The 1sσ level of BH⁵⁺ at R = 1.5 bohr

An electron in ℝ³ has H = −½Δ − 5/r_A − 1/r_B in atomic units, with A and B fixed 1.5 apart. In ξ = (r_A+r_B)/1.5 and η = (r_B−r_A)/1.5, 1sσ has axial angular momentum m = 0, no node in ξ and no node in η. We enclose the 1sσ eigenvalue E.

Bounds are rounded outwards (lower ones down, upper ones up). Gaps and percentages come from the printed numbers, unless stated otherwise.

At R = 0 the level is the 1s state of charge 6, at −18. At large R, 1sσ becomes A's n = 1 parabolic state with n₁ = 0, n₂ = 0, at −25/2. The multipole series −25/2 − 1/R estimates −13.16667, without proof.

With E = −(8/9)p², 2r_Ar_B(H−E) splits into
X = −∂(ξ²−1)∂ + p²(ξ²−1) − 9ξ on ξ > 1 and Y = −∂(1−η²)∂ + p²(1−η²) − 6η on |η| < 1.
Let α be X's lowest eigenvalue, and β Y's lowest. Both grow with p, and they cancel at the p of 1sσ. So any p and λ with α ≥ λ ≥ −β prove E ≥ −(8/9)p², and the reverse inequalities prove the reverse.

For a lower bound take p = 3.88 and λ = −1.45, and put ν = 9/2p = 225/194 and x = 7.76(ξ−1). Expand in Laguerre functions, f = e^(−x/2) Σ cₖLₖ(x). X is the diagonal 15.52(k+1/2) − ν(ν−1) − 9, plus D†D with D = x d/dx + x/2 − 31/194. D†D is a sum of squares that link neighbouring k. Dropping the squares that reach k ≥ 2 can only lower X + 1.45. It leaves a diagonal tail ≥ 31.0 and this form, exact in the proof and rounded here:
0.02467c₀² + 15.54c₁² + (0.1598c₀ + c₁)².
Gaussian elimination, here and below on the exact form, gives the pivots 0.0502 (c₀), 16.0 (c₁). Each negative one counts an eigenvalue under λ, and with no negative pivot, α ≥ −1.45.

On series Σ (2l+1)uₗPₗ(η) of Legendre polynomials, Y − 1.45 has the form Σ [(2l+1)(l²+l−7.45)uₗ² + 6(l+1)(uₗ−uₗ₊₁)² + 15.0544(l+1)(l+2)(uₗ−uₗ₊₂)²/(2l+3)]. Dropping the squares that reach l ≥ 6 leaves a tail ≥ 34.55 and this symmetric 6×6 band matrix:
l | diagonal | to l+1 | to l+2 | pivot
0 | 8.586 | −6 | −10.04 | 8.59
1 | 19.72 | −12 | −18.07 | 15.5
2 | 58.59 | −18 | −25.81 | 23.6
3 | 125.4 | −24 | −33.45 | 36.0
4 | 192.8 | −30 | – | 36.5
5 | 311.5 | – | – | 42.9
With no negative pivot, β ≥ 1.45 and E ≥ −(8/9)(3.88)² ≥ −13.39.

For an upper bound keep every square, but set the coefficients with k ≥ 2 or l ≥ 6 to zero, which can only raise α and β. At p = 3.84, λ = −1.48 and ν = 75/64, X + 1.48 gives
−0.04142c₀² + 15.32c₁² + (0.1719c₀ + c₁)² + (−0.8281c₁)²,
which is about −0.012 at (c₀, c₁) = (1, 0), so α < −1.48. Y − 1.48 gives Σ [(2l+1)(l²+l−7.48)uₗ² + 6(l+1)(uₗ−uₗ₊₁)² + 14.7456(l+1)(l+2)(uₗ−uₗ₊₂)²/(2l+3)], which is about −2.5 at (u₀, u₁, u₂, u₃, u₄, u₅) = (32, 23, 13, 6, 2, 1). So β < 1.48 and E < −13.10.

Keeping N Laguerre and L Legendre terms, and tuning p, gives these bounds on E. The spreads are the distances between the two bounds on α, and on β, at the true p.
N | L | α spread | β spread | lower | upper | gap/(−E) | time
0 | 0 | – | – | −48.5 | none | – | 5 ms
2 | 2 | 7×10⁻⁵ | 10 | −39.3 | −9.1 | 229% | 7 ms
2 | 4 | 7×10⁻⁵ | 2 | −18.0 | −12.7 | 40% | 8 ms
2 | 6 | 7×10⁻⁵ | 0.07 | −13.28 | −13.15 | 0.99% | 8 ms
2 | 8 | 7×10⁻⁵ | 0.0006 | −13.1685 | −13.1673 | 0.0091% | 8 ms
3 | 10 | 7×10⁻⁷ | 2×10⁻⁶ | −13.1674433 | −13.1674390 | 3.3×10⁻⁵% | 7 ms
4 | 12 | 1×10⁻⁸ | 2×10⁻⁹ | −13.167439358 | −13.167439330 | 2.1×10⁻⁷% | 7 ms
The first row, with no squares, solves 2p + 4.5/p − 20.25/p² = 15. With long cuts but one whole group of squares omitted, the bound is −31.1 without p²(1−η²) (136% too low), −14.7 without 6(1−η) (12% too low) and −13.212 without D†D (0.34% too low). The estimate −13.16667 was 0.0058% too high.

Uncertified, the eigenfunctions of X and Y for 1sσ have ⟨ξ⟩ = 1.133, ⟨ξ²⟩ = 1.300, ⟨η⟩ = 0.865 and ⟨η²⟩ = 0.767. So ⟨1/r_A⟩ = (4/3)(1.133 + 0.865)/(1.300 − 0.767) = 5.00, ⟨1/r_B⟩ = (4/3)(1.133 − 0.865)/(1.300 − 0.767) = 0.670. Their unrounded values give ⟨−½Δ⟩ = 12.5 and, by the virial theorem, dE/dR = 0.45.

Changing the number of η nodes from 0, cuts that reach a gap of 0.01% before rounding give:
level | ξ, η nodes | p | N | L | E
1sσ | 0, 0 | 3.8 | 2 | 8 | [−13.169, −13.167]
2pσ | 0, 1 | 2.2 | 2 | 8 | [−4.1721, −4.1719]
3dσ | 0, 2 | 1.6 | 3 | 8 | [−2.3522, −2.3520]
4fσ | 0, 3 | 1.1 | 4 | 8 | [−1.1748, −1.1747]
5gσ | 0, 4 | 0.91 | 5 | 8 | [−0.72993, −0.72990]